Two-electron density-matrix bounds for HPCHCHPH, (12e, 10o)

The model geometry is planar C2h, with these bond lengths in Å: C1–P1, C2–P2 1.70; C1–C2 1.43; P1–H1, P2–H4 1.43; C1–H2, C2–H3 1.09. Angles: P1–C1–C2 122°, H2–C1–C2 117°, H1–P1–C1 97°. Dihedrals: P1–C1–C2–P2 180°, H1–P1–C1–C2 180°. H is the Coulomb Hamiltonian of 12 electrons in the 10 natural orbitals of a ¹Ag CASSCF/cc-pVDZ solution, with 17 inner orbitals (8 ag, 1 bg, 1 au, 7 bu) kept full. This finite model is defined by its integrals in double precision, and its lower bounds say nothing about the continuum.

Orbitals (C2h labels; main atomic weights):
1 (ag): nonbonding; P 3s 63%, P 3p 27%
2 (bu): nonbonding; P 3s 60%, P 3p 33%
3 (bu), 4 (ag): σ(P–H); P 3p 48%, H1/H4 1s 48%
5 (au): π(C–P, C–C); C 2p 69%, P 3p 30%
6 (bg): π(C–P); P 3p 73%, C 2p 26%
7 (au): π*(C–P); P 3p 70%, C 2p 30%
8 (bg): π*(C–P, C–C); C 2p 72%, P 3p 27%
9 (ag): σ*(P–H); H1/H4 1s 46%, P 3p 44%
10 (bu): σ*(P–H); H1/H4 1s 47%, P 3p 43%

The determinant Φ with occupations |2222220000⟩ lies at −759.4739 hartree. E is H's lowest singlet eigenvalue, in millihartree (mEh) from there, and −E will be called the correlation energy. How closely does each positivity condition bound E, and what does it forbid?

Energy bounds are rounded outwards (lower ones down, upper ones up). The gaps and percentages that follow come from the printed numbers, and are rounded down where marked ≥.

⟨H⟩ is linear in the one- and two-electron density matrices (the moments), so its minimum under conditions that every state obeys is a lower bound, here certified in interval arithmetic. The minimizing moments are called the optimum. With annihilators a, occupations n = a†a and their total N, ⟨B†B⟩ ≥ 0 for any linear combination B of monomials aa (D), a†a† (Q) or a†a (G). For aaa (T1) or a†aa (T2), the three-electron terms cancel in ⟨B†B + BB†⟩ ≥ 0. The moments are spin-invariant, and obey the sum rules ⟨X(N − 12)⟩ = ⟨XS_z⟩ = 0 for X = 1 or a†a. So the 12 electrons form 21 singlet and 45 triplet pairs, and the 8 holes 10 and 18. The 719 distinct moments fill blocks of these sizes.
operators | Ag | Bg | Au | Bu
D, Q, spin 0 | 18 | 12 | 12 | 13
D, Q, spin 1 | 8 | 12 | 12 | 13
G, spin 0 | 26 | 24 | 24 | 26
G, spin 1 | 26 | 24 | 24 | 26
T1, spin 1/2 | 83 | 82 | 82 | 83
T1, spin 3/2 | 28 | 32 | 32 | 28
T2, spin 1/2 | 252 | 248 | 248 | 252
T2, spin 3/2 | 111 | 114 | 114 | 111

H couples Φ by V = 74 mEh to a function with occupations |2222202000⟩ that lies Δ = 281 above it, so those two alone reach about Δ/2 − √(V² + Δ²/4) = −18. Full CI (3,540 ¹Ag functions) gives a state Ψ with the leading weights |2222220000⟩ 0.840, |2222202000⟩ 0.065, |2222111100⟩ 0.044, |2222020200⟩ 0.010, |2211220011⟩ 0.0098, |2222022000⟩ 0.0043 and occupations 1.994, 1.994, 1.976, 1.976, 1.919, 1.808, 0.199, 0.080, 0.026, 0.026. Ψ proves E ≤ −95.3146 and is numerically exact, so a lower bound's gap to that is its own slack. Among cheaper upper bounds, CISD (91 functions) gives −86.9, CISDT (461 functions) gives −87.2 and CISDTQ (1,415 functions) gives −95.08.

In the ladder, Pauli caps each spin orbital at one electron. An eigenvalue is the least value of a condition's mean square over B with coefficients of norm 1, and the last column has those below −10⁻⁵ of the next two conditions, at each optimum.
conditions | E ≥ | gap | gap over −E | seconds | eigenvalues
D | −10808 | 10712.6854 | 11239% | 0.2 | Q −5.0, G −30
D+Pauli | −7579 | 7483.6854 | 7852% | 0.3 | Q −1.0, G −10
DQ | −1240 | 1144.6854 | 1201% | 0.3 | G −2.9, T1 −0.50
DG | −124.1 | 28.7854 | 30% | 0.4 | Q −0.085, T1 −0.077
DQG | −106.17 | 10.8554 | 11% | 0.4 | T1 −0.0078, T2 −0.013
DQG+T1 | −99.64 | 4.3254 | 4.5% | 1.1 | T2 −0.0053
DQG+T2 | −95.4380 | 0.1234 | 0.13% | 8.8 | –
DQG+T1+T2 | −95.4379 | 0.1233 | 0.13% | 11 | –

D alone lets orbital 1 [nonbonding] hold 2.98 electrons, and Pauli closes 30% of the D gap.

The D+Pauli optimum violates Q, for example on orbitals 2 [nonbonding] and 3 [σ(P–H)]. For B = a†₂↑a†₃↑, B†B = (1−n₂↑)(1−n₃↑) = 1 − n₂↑ − n₃↑ + n₂↑n₃↑ has the rounded mean 0.000 in Ψ, but −0.975 in that optimum. In all, Q closes 85% of the D+Pauli gap. Imposing this inequality alone gives E ≥ −7562, or 0.3% of the gain from Q. All of Q on these 2 orbitals gives E ≥ −7557, or 0.3% of that gain.

The DQ optimum violates G, for example on orbitals 4 [σ(P–H)], 5 [π(C–P, C–C)], 8 [π*(C–P, C–C)] and 10 [σ*(P–H)]. Take B₁ = a†₅↑a₁₀↓ and B₂ = a†₈↑a₄↓.
rounded mean of | Ψ | DQ
B₁†B₁ = (1−n₅↑)n₁₀↓ = n₁₀↓ − n₅↑n₁₀↓ | 0.001 | 0.039
B₂†B₂ = n₄↓(1−n₈↑) = n₄↓ − n₄↓n₈↑ | 0.948 | −0.053
B₁†B₂ = a†₁₀↓a₅↑a†₈↑a₄↓ = a†₈↑a†₁₀↓a₅↑a₄↓ | −0.005 | −0.652
The last column's −0.053 for B₂ is already impossible, and the cross term makes it worse. For B = B₁ + B₂, ⟨B†B⟩ = 0.039 − 0.053 − 2×0.652 = −1.318, against 0.939 in Ψ. In all, G closes 99.1% of the DQ gap. Imposing this 2×2 block alone gains next to nothing. All of G on these 4 orbitals gains next to nothing.

The DG optimum violates Q, for example on orbitals 2 [nonbonding], 6 [π(C–P)] and 7 [π*(C–P)]. Take B₁ = a†₇↑a†₇↓, B₂ = a†₆↑a†₆↓ and B₃ = a†₂↑a†₂↓.
rounded mean of | Ψ | DG
B₁†B₁ = (1−n₇↑)(1−n₇↓) = 1 − n₇↑ − n₇↓ + n₇↑n₇↓ | 0.876 | 0.853
B₂†B₂ = (1−n₆↑)(1−n₆↓) = 1 − n₆↑ − n₆↓ + n₆↑n₆↓ | 0.072 | 0.074
B₃†B₃ = (1−n₂↑)(1−n₂↓) = 1 − n₂↑ − n₂↓ + n₂↑n₂↓ | 0.001 | 0.006
B₁†B₂ = a₇↓a₇↑a†₆↑a†₆↓ = a†₆↑a†₆↓a₇↓a₇↑ | −0.245 | −0.255
B₁†B₃ = a₇↓a₇↑a†₂↑a†₂↓ = a†₂↑a†₂↓a₇↓a₇↑ | −0.025 | −0.073
B₂†B₃ = a₆↓a₆↑a†₂↑a†₂↓ = a†₂↑a†₂↓a₆↓a₆↑ | 0.008 | −0.009
For B = B₁ + 2B₂ + 2B₃, the last column gives ⟨B†B⟩ = 0.853 + 4×0.074 + 4×0.006 − 4×0.255 − 4×0.073 − 8×0.009 = −0.211, against 0.152 in Ψ. In all, Q closes 62% of the DG gap. Imposing this 3×3 block alone gives E ≥ −123.8, or 1.7% of the gain from Q. All of Q on these 3 orbitals gives E ≥ −123.8, or 1.7% of that gain.

The DQG optimum violates T1, for example on orbitals 5 [π(C–P, C–C)], 7 [π*(C–P)] and 8 [π*(C–P, C–C)]. For B = a₈↑a₇↑a₅↑ (braces are anticommutators), {B†, B} = n₅↑n₇↑n₈↑ + (1−n₅↑)(1−n₇↑)(1−n₈↑) = 1 − n₅↑ − n₇↑ − n₈↑ + n₅↑n₇↑ + n₅↑n₈↑ + n₇↑n₈↑ has the rounded mean 0.000 in Ψ, but −0.005 in that optimum. In all, T1 closes 60% of the DQG gap. Imposing this inequality alone gives E ≥ −105.95, or 3.4% of the gain from T1. All of T1 on these 3 orbitals gives E ≥ −105.93, or 3.7% of that gain.

The DQG optimum violates T2, for example on orbitals 5 [π(C–P, C–C)], 6 [π(C–P)] and 8 [π*(C–P, C–C)]. Take B₁ = a†₅↓a₈↑a₆↑ and B₂ = a†₆↓a₈↑a₅↑.
rounded mean of | Ψ | DQG
{B₁†, B₁} = (1−n₅↓)n₆↑n₈↑ + n₅↓(1−n₆↑)(1−n₈↑) = n₅↓ − n₅↓n₆↑ − n₅↓n₈↑ + n₆↑n₈↑ | 0.078 | 0.086
{B₂†, B₂} = n₅↑(1−n₆↓)n₈↑ + (1−n₅↑)n₆↓(1−n₈↑) | 0.008 | 0.004
{B₁†, B₂} = −[n₈↑ + (1−n₈↑)]a†₆↑a†₆↓a₅↓a₅↑ = −a†₆↑a†₆↓a₅↓a₅↑ | −0.023 | −0.029
In the last column the cross term's size exceeds the Cauchy–Schwarz limit √(0.086×0.004) = 0.019. For B = B₁ + 3B₂, ⟨B†B + BB†⟩ = 0.086 + 9×0.004 − 6×0.029 = −0.052, against 0.012 in Ψ. In all, T2 closes 99% of the DQG gap. Imposing this 2×2 block alone gives E ≥ −105.96, or 2.0% of the gain from T2. All of T2 on these 3 orbitals gives E ≥ −105.45, or 6.7% of that gain.

The DQG+T1 optimum violates T2, for example on orbitals 5 [π(C–P, C–C)], 6 [π(C–P)], 7 [π*(C–P)] and 8 [π*(C–P, C–C)]. Take B₁ = a†₇↓a₈↑a₅↑ and B₂ = a†₅↓a₆↑a₅↑.
rounded mean of | Ψ | DQG+T1
{B₁†, B₁} = n₅↑(1−n₇↓)n₈↑ + (1−n₅↑)n₇↓(1−n₈↑) = n₇↓ − n₅↑n₇↓ + n₅↑n₈↑ − n₇↓n₈↑ | 0.0082 | 0.0064
{B₂†, B₂} = n₅↑(1−n₅↓)n₆↑ + (1−n₅↑)n₅↓(1−n₆↑) | 0.0045 | 0.0036
{B₁†, B₂} = [n₅↑ + (1−n₅↑)]a†₅↓a†₈↑a₇↓a₆↑ = a†₅↓a†₈↑a₇↓a₆↑ | 0.0053 | 0.0058
In the last column the cross term's size exceeds the Cauchy–Schwarz limit √(0.0064×0.0036) = 0.0048. For B = B₁ − B₂, ⟨B†B + BB†⟩ = 0.0064 + 0.0036 − 2×0.0058 = −0.0016, against 0.0021 in Ψ. In all, T2 closes 97% of the DQG+T1 gap. Imposing this 2×2 block alone gives E ≥ −99.60, or 1.0% of the gain from T2. All of T2 on these 4 orbitals gives E ≥ −99.51, or 3.1% of that gain.

The optima's moments, here and above, are uncertified. In this selection, n with no arrow counts both spins, and S is an orbital's spin.
rounded mean of | Ψ | DQG+T1+T2 | DQG+T1 | DQG | DQ
n₁ | 1.994 | 1.994 | 1.992 | 1.988 | 1.947
n₂ | 1.994 | 1.994 | 1.992 | 1.988 | 1.944
n₃ | 1.976 | 1.976 | 1.975 | 1.974 | 1.006
n₄ | 1.976 | 1.976 | 1.974 | 1.973 | 1.005
n₅ | 1.919 | 1.919 | 1.919 | 1.916 | 1.089
n₆ | 1.808 | 1.807 | 1.802 | 1.797 | 1.000
n₇ | 0.199 | 0.200 | 0.207 | 0.222 | 1.004
n₈ | 0.080 | 0.080 | 0.082 | 0.085 | 1.000
n₉ | 0.026 | 0.027 | 0.028 | 0.029 | 1.001
n₁₀ | 0.026 | 0.026 | 0.028 | 0.029 | 1.003
a†₇↑a†₇↓a₆↓a₆↑ | −0.245 | −0.245 | −0.251 | −0.248 | −0.030
a†₈↑a†₈↓a₅↓a₅↑ | −0.108 | −0.108 | −0.120 | −0.136 | −0.004
a†₇↑a†₇↓a₅↓a₅↑ | −0.065 | −0.065 | −0.063 | −0.075 | 0.012
S₇·S₈ | −0.029 | −0.029 | −0.026 | −0.025 | 0.097
S₅·S₆ | −0.028 | −0.027 | −0.026 | −0.021 | 0.117

So −95.4379 ≤ E ≤ −95.3146. CISD provably holds at least 86.9/106.17 ≥ 81.8% of the correlation energy by DQG, and 86.9/95.4379 ≥ 91.0% by DQG+T1+T2.